Klein–Gordon levels of a pion bound to a uniformly charged S nucleus, from both sides

In the continuum in three dimensions (ħ = c = 1, unit mass), (E − V)²ψ = (1 − ∇²)ψ with V = −0.117(3 − r²/7.84)/5.6 for r < 2.8 and −0.117/r beyond. This models a fixed nucleus with Z = 16, with rounded parameters and no other forces, and mc² is taken as 139.6 MeV. Bound the lowest positive E for ℓ = 0, ℓ = 1 and ℓ = 2. Errors are relative to the binding energy 1 − E.

Bounds are rounded outwards (lower ones down, upper ones up). Errors come from the printed numbers; those marked "under" are worst cases, rounded up.

In each sector, and for any φ(r), completing a square gives 1 − ∇² ≥ M = 1 + φ′ + (2ℓ + 2)φ/r − φ². A solution needs (E − V)² ≥ M somewhere, and V ≤ 0, so E ≥ inf L with L = V + √M. From above, a trial energy E < 1 is at or above the level once ⟨(E − V)²⟩ ≥ 1 + ⟨p²⟩ in some state, so any reduced radial function u gives E ≤ ⟨V⟩ + √(1 + ⟨p²⟩ − ⟨V²⟩ + ⟨V⟩²). From a simple start, and with coefficients from convex optimization, each step adds the term that does best and can be rounded and proved in interval arithmetic, with near ties going to the shorter formula. A few of the others, picked by rank, are compared with it, using unrounded and uncertified optima. The tables give L at a few radii, the lower bound's error, and the time to round and prove it. Errors are measured from the middle of a validated node count's interval.

Take ℓ = 0. As V ≥ −0.117/r, N = ½ + √(0.25 − 0.013689) ≈ 0.986118 gives E ≥ N/√(N² + 0.013689) ≥ 0.99303 (6.7%).
1. With φ = 0.1186, M = 0.2372/r + 0.98593404 and L ≥ 0.99293, tightest at r ≈ 2.8 and ∞.
2. Adding r e^(−2r) removes 30% of the error. That gain would be 83% as large with r/(4 + r²) and 71% with 1/(50 + r). With φ = 0.1172 − 0.4r e^(−2r), M = 0.2344/r + 0.98626416 − 1.2e^(−2r) + 0.89376r e^(−2r) − 0.16r²e^(−4r) and L ≥ 0.99309, tightest at r ≈ 5.6 and ∞.
3. Adding r/√(4 + r²) removes 64% of the error. That gain would be 78% as large with e^(−0.5r) and 4.5% with 1/(20 + r). With φ = 0.04 − 0.19r e^(−2r) + 0.0749r/√(4 + r²), M = 0.08/r + 0.9984 + 0.2247/√(4 + r²) − 0.005992r/√(4 + r²) − 0.00561001r²/(4 + r²) − 0.0749r²/(4 + r²)^(3/2) − 0.57e^(−2r) + 0.3952r e^(−2r) + 0.028462r²e^(−2r)/√(4 + r²) − 0.0361r²e^(−4r) and L ≥ 0.99333, tightest at r ≈ 2.8 and 14.
A node count gives 0.993467878 < E < 0.993467879.
step | L(2) | L(6) | L(12) | L(21) | L(40) | error | time
1 | 0.99895 | 0.99315 | 0.99310 | 0.99304 | 0.99300 | 8.2% | 30 ms
2 | 1.00345 | 0.99310 | 0.99314 | 0.99314 | 0.99313 | 5.8% | 90 ms
3 | 0.99788 | 0.99336 | 0.99333 | 0.99334 | 0.99335 | 2.1% | 0.2 s
u = r e^(−0.11r) has ⟨p²⟩ = 0.0121, ⟨V⟩ ≈ −0.0124893 and ⟨V²⟩ ≈ 0.0002435, so the root is about 1.0059883 and E ≤ 0.993499 (0.48%). u = r e^(−0.114√(r² + 6.25)) has ⟨p²⟩ ≈ 0.011942215, ⟨V⟩ ≈ −0.012444104 and ⟨V²⟩ ≈ 0.000236766, so the root is about 1.005912673 and E ≤ 0.99346857 (0.011%). The Schrödinger level, near 0.9935264 with its rest mass, is too high by about 0.90%.

Take ℓ = 1. As V ≥ −0.117/r, N = ½ + √(2.25 − 0.013689) ≈ 1.99543 gives E ≥ N/√(N² + 0.013689) ≥ 0.99828544 (0.0077%).
1. With φ = 0.05962, M = 0.23848/r + 0.9964454556 and L ≥ 0.998219, tightest at r ≈ 2.8 and ∞.
2. Adding r/(4 + r²) removes 99% of the error. That gain would be 99.5% as large with r/(2 + r). With φ = 0.05852 + 0.0056r/(4 + r²), M = 0.23408/r + 0.9965754096 + 0.028/(4 + r²) − 0.000655424r/(4 + r²) − 0.01123136r²/(4 + r²)² and L ≥ 0.99828502, tightest at r ≈ 36.
3. Adding r/(25 + r²) removes 71% of the error. That gain would be 97% as large with e^(−0.5r). With φ = 0.0585338 + 0.0063r/(4 + r²) − 0.0017r/(25 + r²), φ′ + 4φ/r = 0.2341352/r + 0.0063(20 + 3r²)/(4 + r²)² − 0.0017(125 + 3r²)/(25 + r²)² and L ≥ 0.99828541, tightest at r ≈ 38.
A node count gives 0.9982855728 < E < 0.9982855729.
step | L(10) | L(24) | L(40) | L(62) | L(100) | error | time
1 | 0.998396 | 0.998311 | 0.998278 | 0.998259 | 0.998245 | 3.9% | 20 ms
2 | 0.99829296 | 0.99828534 | 0.99828504 | 0.99828524 | 0.99828552 | 0.032% | 0.1 s
3 | 0.99828626 | 0.99828542 | 0.99828542 | 0.99828542 | 0.99828542 | 0.0095% | 0.2 s
u = r² e^(−0.059r) has ⟨p²⟩ = 0.003481, ⟨V⟩ ≈ −0.0034513787 and ⟨V²⟩ ≈ 0.0000158670, so the root is about 1.0017370139 and E ≤ 0.998285636 (0.0037%).

Take ℓ = 2. As V ≥ −0.117/r, N = ½ + √(6.25 − 0.013689) ≈ 2.9972606992 gives E ≥ N/√(N² + 0.013689) ≥ 0.9992389788820 (under 3×10⁻⁶%).
1. With φ = 0.0398, M = 0.2388/r + 0.99841596 and L ≥ 0.999207, tightest at r = ∞.
2. Adding r/√(400 + r²) removes 99% of the error. That gain would be 99.9% as large with r/(5 + r). With φ = 0.04 − 0.000987r/√(400 + r²), M = 0.24/r + 0.9984 − 0.006909/√(400 + r²) + 0.00007896r/√(400 + r²) − 0.000000974169r²/(400 + r²) + 0.000987r²/(400 + r²)^(3/2) and L ≥ 0.9992387, tightest at r ≈ 56 and ∞.
3. Adding r e^(−0.1r) removes 54% of the error. That gain would be 138% as large with e^(−0.05r) (which couldn't be rounded and proved). With φ = 0.04016 − 0.001151r/√(400 + r²) − 0.000066r e^(−0.1r), φ′ + 6φ/r = 0.24096/r − 0.002302(1400 + 3r²)/(400 + r²)^(3/2) + 0.0000066(r − 70)e^(−0.1r) and L ≥ 0.99923885, tightest at r ≈ 75 and ∞.
A node count gives 0.99923897889 < E < 0.99923897890.
step | L(30) | L(56) | L(85) | L(120) | L(200) | error | time
1 | 0.999283 | 0.999250 | 0.999236 | 0.999228 | 0.999220 | 4.2% | 20 ms
2 | 0.99924124 | 0.99923870 | 0.99923887 | 0.99923900 | 0.99923903 | 0.037% | 0.1 s
3 | 0.99923927 | 0.99923899 | 0.99923887 | 0.99923901 | 0.99923910 | 0.017% | 0.3 s
u = r³ e^(−0.039r) has ⟨p²⟩ = 0.001521, ⟨V⟩ ≈ −0.001520999991 and ⟨V²⟩ ≈ 0.000002776128, so the root is about 1.000759979872 and E ≤ 0.99923897989 (0.00013%).

Without the node counts, the best bounds above put the steps from one of these levels to the next between 0.672 and 0.692 MeV, and between 0.133086 and 0.133115 MeV.